Weighted clusters for a compass–Heisenberg-type model on the square-octagon lattice, K = (1, 1), J = 1

Spins 1/2 with Pauli matrices σ = (X, Y, Z) sit on the infinite square-octagon lattice (4.8²). Its 2D cell has four sites (A1 to A4), and A4(1,0) is A4 shifted by (1,0) cells. Each cell's six bonds form two symmetry classes:
class 1, K₁ = 1: x-bonds A1–A2, A3–A4; y-bonds A1–A4, A2–A3 (making squares)
class 2, K₂ = 1: x-bond A2–A4(1,0); y-bond A1–A3(0,−1) (making dimers)
H = Σ K σᵞᵢσᵞⱼ + J Σ σᵢ·σⱼ counts each bond once, with J = 1. Here γ is the bond's own axis. Bound the ground-state energy per site, e.

Bounds are rounded outwards (lower ones down, upper ones up). Unless stated otherwise, gaps and percentages come from the printed numbers.

Let k₁, k₂ be the means of ⟨σᵞσᵞ⟩ over each class and c₁, c₂ those of ⟨σ·σ⟩ over each class. Then e = k₁ + 0.5 k₂ + c₁ + 0.5 c₂. A symmetry that permutes the bonds' axes permutes X, Y and Z with them, by a rotation that includes time reversal if the permutation is odd. One bond is diagonal in Bell states, with levels −4, 0, 2, 2. Term by term, e ≥ −(3/2) × 4 = −6.0000.

Any state bounds e from above. These repeat a unit along the given cell vectors, perhaps with commuting or disjoint gates on top, so that interval arithmetic can evaluate them on the infinite lattice.
optimized unit | repeated by | e ≤
eight unentangled spins | (1,1) (1,−1) | −2.2706
eight spins with 12 commuting gates exp(−iθSᶻSᶻ), one a bond, in local axes | (1,1) (1,−1) | −2.8997
one 16-site cluster | (2,0) (0,2) | −2.9093
one 16-site cluster joined by three 4-site gates | (2,0) (0,2) | −3.0049

For Anderson's cluster bound, spread one cell's total couplings, 4 for k₁, 2 for k₂, 4 for c₁ and 2 for c₂, over the matching terms in a cluster, to make an operator W. Averaged over its symmetry copies, ⟨W⟩ = 4e in the ground state, so e ≥ λ/4 for its lowest eigenvalue λ. The weights can be tuned, and other terms added with weights that cancel over equivalent places, since neither changes that average. These are five of 46 clusters tried with tuned weights, each the best trade-off of bound and simplicity in its size range, except III, picked as a weaker contrast:
I, A1 with its three neighbours and one further site: A1, A3(0,−1), A2, A4, A3
II, A1 with its three neighbours and three further sites: A1, A3(0,−1), A2, A4, A3, A2(−1,0), A4(1,0)
III, an octagon: A1, A2, A4(1,0), A1(1,0), A3(1,−1), A4(1,−1), A2(0,−1), A3(0,−1)
IV, A1 with its three neighbours and five further sites: A1, A3(0,−1), A2, A4, A3, A2(−1,0), A2(0,−1), A4(0,−1), A4(1,0)
V, A1 with its three neighbours and seven further sites: A1, A3(0,−1), A2, A4, A3, A2(−1,0), A2(0,−1), A4(0,−1), A4(1,0), A1(0,−1), A1(0,1)

The table has certified lower bounds on e, with the number of free weights in brackets. The gap is from a row's best bound to the best trial state's energy, relative to that energy's magnitude, 3.0049.
cluster | sites | bonds by class | equal weights | tuned weights | added pair terms | added four-site terms | gap | seconds
I | 5 | 4+1 | −3.6996 | −3.4164 (6) | −3.3736 (15) | −3.3736 (27) | 12% | <0.1
II | 7 | 4+3 | −3.3215 | −3.2857 (10) | −3.2623 (44) | not run | 8.6% | 0.4
III | 8 | 4+4 | −4.1679 | none free | none free | none free | 39% | <0.1
IV | 9 | 6+3 | −3.3159 | −3.2087 (14) | −3.1653 (64) | not run | 5.3% | 2
V | 11 | 8+4 | −3.4195 | −3.1814 (20) | −3.1294 (106) | not run | 4.1% | 25
On V, tuned weights close 57% of the gap from −3.4195 and added pair terms 13%. The 7 sites of II beat the 8 of III by 0.9056.

Number the sites of IV from 1 to 9. Each row's terms share its weight evenly.
for | terms | equal weight | mean in a ground state of that W | tuned weight
k₁ | 1–3 | 2/3 | −0.590 | 2.22
k₁ | 1–4 | 2/3 | −0.485 | 0.96
k₁ | 2–7 | 2/3 | −0.683 | −0.18
k₁ | 2–8 | 2/3 | −0.654 | 0.27
k₁ | 3–5 | 2/3 | −0.526 | 0.66
k₁ | 4–5 | 2/3 | −0.656 | 0.07
k₂ | 1–2 | 2/3 | −0.474 | 1.71
k₂ | 3–9 | 2/3 | −0.754 | −0.12
k₂ | 4–6 | 2/3 | −0.756 | 0.41
c₁ | 1–3 | 2/3 | −1.358 | 0.82
c₁ | 1–4 | 2/3 | −1.391 | 1.19
c₁ | 2–7 | 2/3 | −1.820 | 0.61
c₁ | 2–8 | 2/3 | −1.798 | 0.47
c₁ | 3–5 | 2/3 | −1.566 | 0.35
c₁ | 4–5 | 2/3 | −1.531 | 0.56
c₂ | 1–2 | 2/3 | −1.163 | 1.04
c₂ | 3–9 | 2/3 | −1.849 | 0.54
c₂ | 4–6 | 2/3 | −1.839 | 0.42
Equal weights let c₁ be −1.820 on 2–7 but −1.358 on the equivalent 1–3. Tuning gives these two terms the weights 0.61 and 0.82, and both means become −1.578 in a mixture of the tuned W's lowest states. With these rounded weights, interval Cholesky factorization proves W ≥ −12.8346, so e ≥ −3.2087.

That optimum still tells apart operators that the lattice makes equivalent. Added terms equalize the sets (a), (b) and (c) in turn, each the best of up to four tried, using nine of the 50 further free weights.
set | added terms | mean just before its turn | weight
(a) | Y₁Y₇ | 0.380 | −0.36
(a) | X₁X₉ | 0.389 | −0.02
(a) | Y₂Y₄ | 0.408 | −0.17
(a) | X₅X₆ | 0.481 | 0.55
(b) | Y₁Y₆ | 0.369 | −0.3
(b) | X₁X₈ | 0.346 | −0.09
(b) | X₂X₃ | 0.356 | −0.08
(b) | Y₅Y₉ | 0.451 | 0.47
(c) | X₁X₇ | 0.368 | 0.21
(c) | Y₁Y₉ | 0.313 | −0.28
(c) | X₂X₄ | 0.329 | −0.28
(c) | Y₅Y₆ | 0.411 | 0.35
The 18 earlier weights are now 2.31, 0.73, −0.76, −0.12, 1.38, 0.46, 1.35, −0.1, 0.75, 0.84, 1.38, 0.72, 0.53, 0.08, 0.45, 1.04, 0.58, 0.38. With this rounding, W ≥ −12.7553, so e ≥ −3.1889, a gain of 0.0198. With unrounded weights, the three steps bring 52%, 21% and 28% of the gain (101% in all, owing to rounding). The table's −3.1653 comes from a separate certificate, with all 64 free weights tuned to seven decimals.

The best lower bound is the table's entry for V with added pair terms, whose certificate isn't printed. So −3.1294 ≤ e ≤ −3.0049, which is 0.7343 to 0.8588 below the unentangled state's −2.2706. Diagonalizing 16 sites with periods (2,0) (0,2) gives an uncertified −3.0992.
uncertified mean | optimum of cluster V | best trial state | difference × coefficient in e
k₁ | −0.5755 | −0.5806 | −0.0051
k₂ | −0.5713 | −0.5228 | 0.0243
c₁ | −1.5317 | −1.5237 | 0.0080
c₂ | −1.4728 | −1.2786 | 0.0971
The last column adds up to 0.1243, which differs from cluster V's gap of 0.1245 owing to rounding.

Retuning cluster V, without added terms, at other values of J gives these bounds, beside its uncertified means:
J | e ≥ | k₁ | k₂ | c₁ | c₂
0.25 | −1.4739 | −0.60 | −0.64 | −1.49 | −1.45
0.5 | −2.0362 | −0.60 | −0.61 | −1.54 | −1.47
0.75 | −2.6068 | −0.59 | −0.59 | −1.56 | −1.47
1.25 | −3.7584 | −0.59 | −0.57 | −1.58 | −1.46
1.5 | −4.3369 | −0.58 | −0.56 | −1.59 | −1.46
2 | −5.4967 | −0.58 | −0.55 | −1.60 | −1.45
Used as a trial state at another J, the original ground state has energy e + (c₁ + 0.5 c₂)(J − 1), which can't be below that row's bound. Since e ≤ −3.0049, J = 2 gives c₁ + 0.5 c₂ ≥ (−5.4967 + 3.0049)/1 ≥ −2.492 and J = 0.25 gives c₁ + 0.5 c₂ ≤ (−1.4739 + 3.0049)/(−0.75) ≤ −2.041.